Charge transfer with three strictly correlated electrons on 8 sites of a honeycomb lattice

A finite lattice model has three electrons, at most one per site. Along two unit vectors at 60°, the sites are A (4,0), B (2,1), C (4,1), D (2,2), E (3,2), F (0,3), G (1,3), H (3,3):

       A
    B   C
     D E
  F G   H

The Coulomb pair energy 120/r is rounded to w = 120, 69, 60, 45, 40, 35, 33 at squared distances r² = 1, 3, 4, 7, 9, 12, 13. For 0 ≤ x ≤ 0.7 the mean occupations are ρ = A 0.2, B 0.3, C x, D 0.4, E 0.1 + x, F 0.7 − x, G 1 − x, H 0.3. A plan is a mixture of configurations (lists of occupied sites) with these means, and V(x) is the least mean repulsion of any plan.

The pair energies are
   B   C   D   E  F   G   H
A 69 120  60  69 33  40  45
B     60 120  69 60  69  45
C         69 120 35  45  69
D            120 69 120  69
E                45  69 120
F                   120  40
G                        60

Lower bounds. For a potential u on the sites, let c be the least of repulsion minus summed u over the 56 configurations. Averaging over a plan gives V(x) ≥ c + Σ u_i ρ_i(x), a line of slope u_C + u_E − u_F − u_G. Each u below is optimal at the stated x, and a configuration that attains c is in brackets.
1. At x = 0, u = (0, 54, 7, 116, 41, 89, 147, 16) has c = 162 − 205 = −43 (ADF) and Σuρ = 280.8 − 188x, so V ≥ 237.8 − 188x.
2. At x = 0.7, u = (20, 49, 76, 105, 159, 0, 34, 61) has c = 249 − 284 = −35 (ADE) and Σuρ = 128.9 + 201x, so V ≥ 93.9 + 201x.
3. Lines 1 and 2 cross at x ≈ 0.37, where u = (0, 29, 33, 98, 75, 4, 65, 38) has c = 174 − 136 = 38 (ADH) and Σuρ = 134.6 + 39x, so V ≥ 172.6 + 39x.
4. Lines 1 and 3 cross at x ≈ 0.29, where u = (0, 29, 14, 94, 52, 56, 117, 19) has c = 220 − 211 = 9 (ADG) and Σuρ = 213.4 − 107x, so V ≥ 222.4 − 107x.
5. Lines 2 and 3 cross at x ≈ 0.49, where u = (0, 29, 55, 89, 116, 23, 56, 57) has c = 178 − 172 = 6 (AEG) and Σuρ = 145.1 + 92x, so V ≥ 151.1 + 92x.
6. Lines 1 and 4 cross at x ≈ 0.19, where u = (0, 58, 11, 120, 45, 89, 147, 16) has c = 162 − 209 = −47 (ADF) and Σuρ = 284 − 180x, so V ≥ 237 − 180x.
7. Lines 3 and 4 cross at x ≈ 0.34, where u = (0, 29, 29, 94, 67, 56, 117, 34) has c = 178 − 184 = −6 (AEG) and Σuρ = 219.4 − 77x, so V ≥ 213.4 − 77x.
8. Lines 3 and 5 cross at x ≈ 0.41, where u = (0, 29, 52, 89, 113, 23, 56, 57) has c = 178 − 169 = 9 (AEG) and Σuρ = 144.8 + 86x, so V ≥ 153.8 + 86x.
9. Lines 2 and 5 cross at x ≈ 0.52, where u = (20, 49, 76, 105, 132, 0, 34, 34) has c = 249 − 257 = −8 (ADE) and Σuρ = 118.1 + 174x, so V ≥ 110.1 + 174x.
10. Lines 3 and 7 cross at x ≈ 0.35, where u = (0, 29, 29, 94, 67, 4, 65, 34) has c = 174 − 128 = 46 (ADH) and Σuρ = 131 + 27x, so V ≥ 177 + 27x.

Upper bounds. At both ends, and wherever the highest line changes, a plan attains it:
x = 0: 0.4 DFG + 0.3 BGH + 0.2 AFG + 0.1 EFG costs 0.4·309 + 0.3·174 + 0.2·193 + 0.1·234 = 237.8.
Lines 1 and 6, x = 0.8/8 = 0.1: 0.3 BGH + 0.2 DFG + 0.2 EFG + 0.1 ADF + 0.1 ADG + 0.1 CFG costs 0.3·174 + 0.2·309 + 0.2·234 + 0.1·162 + 0.1·220 + 0.1·200 = 219.
Lines 6 and 4, x = 14.6/73 = 0.2: 0.3 BGH + 0.3 EFG + 0.2 ADG + 0.2 CDF costs 0.3·174 + 0.3·234 + 0.2·220 + 0.2·173 = 201.
Lines 4 and 7, x = 9/30 = 0.3: 0.2 AEG + 0.2 BGH + 0.2 CDF + 0.1 BEG + 0.1 CDG + 0.1 DFH + 0.1 EFG costs 0.2·178 + 0.2·174 + 0.2·173 + 0.1·207 + 0.1·234 + 0.1·178 + 0.1·234 = 190.3.
Lines 7 and 10, x = 36.4/104 = 0.35: 0.25 BEG + 0.2 AEG + 0.2 CDF + 0.15 DFH + 0.1 CGH + 0.05 BGH + 0.05 CDG costs 0.25·207 + 0.2·178 + 0.2·173 + 0.15·178 + 0.1·174 + 0.05·174 + 0.05·234 = 186.45.
Lines 10 and 3, x = 4.4/12 = 11/30: 0.3 BEG + 0.2 CDF + 1/6 AEG + 2/15 CGH + 2/15 DFH + 1/30 ADH + 1/30 CDG costs 0.3·207 + 0.2·173 + (1/6)·178 + (2/15)·174 + (2/15)·178 + (1/30)·174 + (1/30)·234 = 186.9.
Lines 3 and 8, x = 18.8/47 = 0.4: 0.3 BEG + 0.2 AEG + 0.2 CDF + 0.1 CDH + 0.1 CGH + 0.1 DFH costs 0.3·207 + 0.2·178 + 0.2·173 + 0.1·207 + 0.1·174 + 0.1·178 = 188.2.
Lines 8 and 5, x = 2.7/6 = 0.45: 0.25 BEG + 0.2 AEG + 0.2 CDH + 0.15 CDF + 0.1 CGH + 0.05 BEF + 0.05 DEF costs 0.25·207 + 0.2·178 + 0.2·207 + 0.15·173 + 0.1·174 + 0.05·174 + 0.05·234 = 192.5.
Lines 5 and 9, x = 41/82 = 0.5: 0.3 BEG + 0.3 CDH + 0.2 AEG + 0.1 CDF + 0.1 CEF costs 0.3·207 + 0.3·207 + 0.2·178 + 0.1·173 + 0.1·200 = 197.1.
Lines 9 and 2, x = 16.2/27 = 0.6: 0.3 CDH + 0.2 BEG + 0.1 ADE + 0.1 AEG + 0.1 BCE + 0.1 CEF + 0.1 CEG costs 0.3·207 + 0.2·207 + 0.1·249 + 0.1·178 + 0.1·249 + 0.1·200 + 0.1·234 = 214.5.
x = 0.7: 0.3 CEG + 0.2 ADE + 0.2 BCE + 0.2 CDH + 0.1 BEH costs 0.3·234 + 0.2·249 + 0.2·249 + 0.2·207 + 0.1·234 = 234.6.
Mixing neighbouring plans attains it in between, so V is exact throughout. Its greatest sag below its end-to-end chord is 49.75, and relative to that the largest gap was 38% with 2 lines, 16% with 3, 8.5% with 4, 4.1% with 5 to 8 and 0.36% with 9.

At a kink two potentials are optimal, so their difference stops a combination of counts n from fluctuating:
x | slope | in every optimal plan
0.1 | −188 → −180 | n(BCDE) = 1
0.2 | −180 → −107 | 4n(E) − 3n(A) − 29n(D) − 32n(B) − 33n(G) − 36n(F) = −65, and also n(ABF) = 1
0.3 | −107 → −77 | n(CEH) = 1
0.35 | −77 → 27 | n(FG) = 1
11/30 | 27 → 39 | 2n(E) + n(CDH) = 2
0.4 | 39 → 86 | 19n(E) − 19n(AB) − 28n(DG) = −28, and also n(DG) = 1
0.45 | 86 → 92 | n(CE) = 1
0.5 | 92 → 174 | 44n(C) + 43n(AB) + 39n(DE) + n(G) = 83, and also n(DE) = 1
0.6 | 174 → 201 | n(EH) = 1
For any bias b between −77 and 27, V(x) − bx is least at x = 0.35.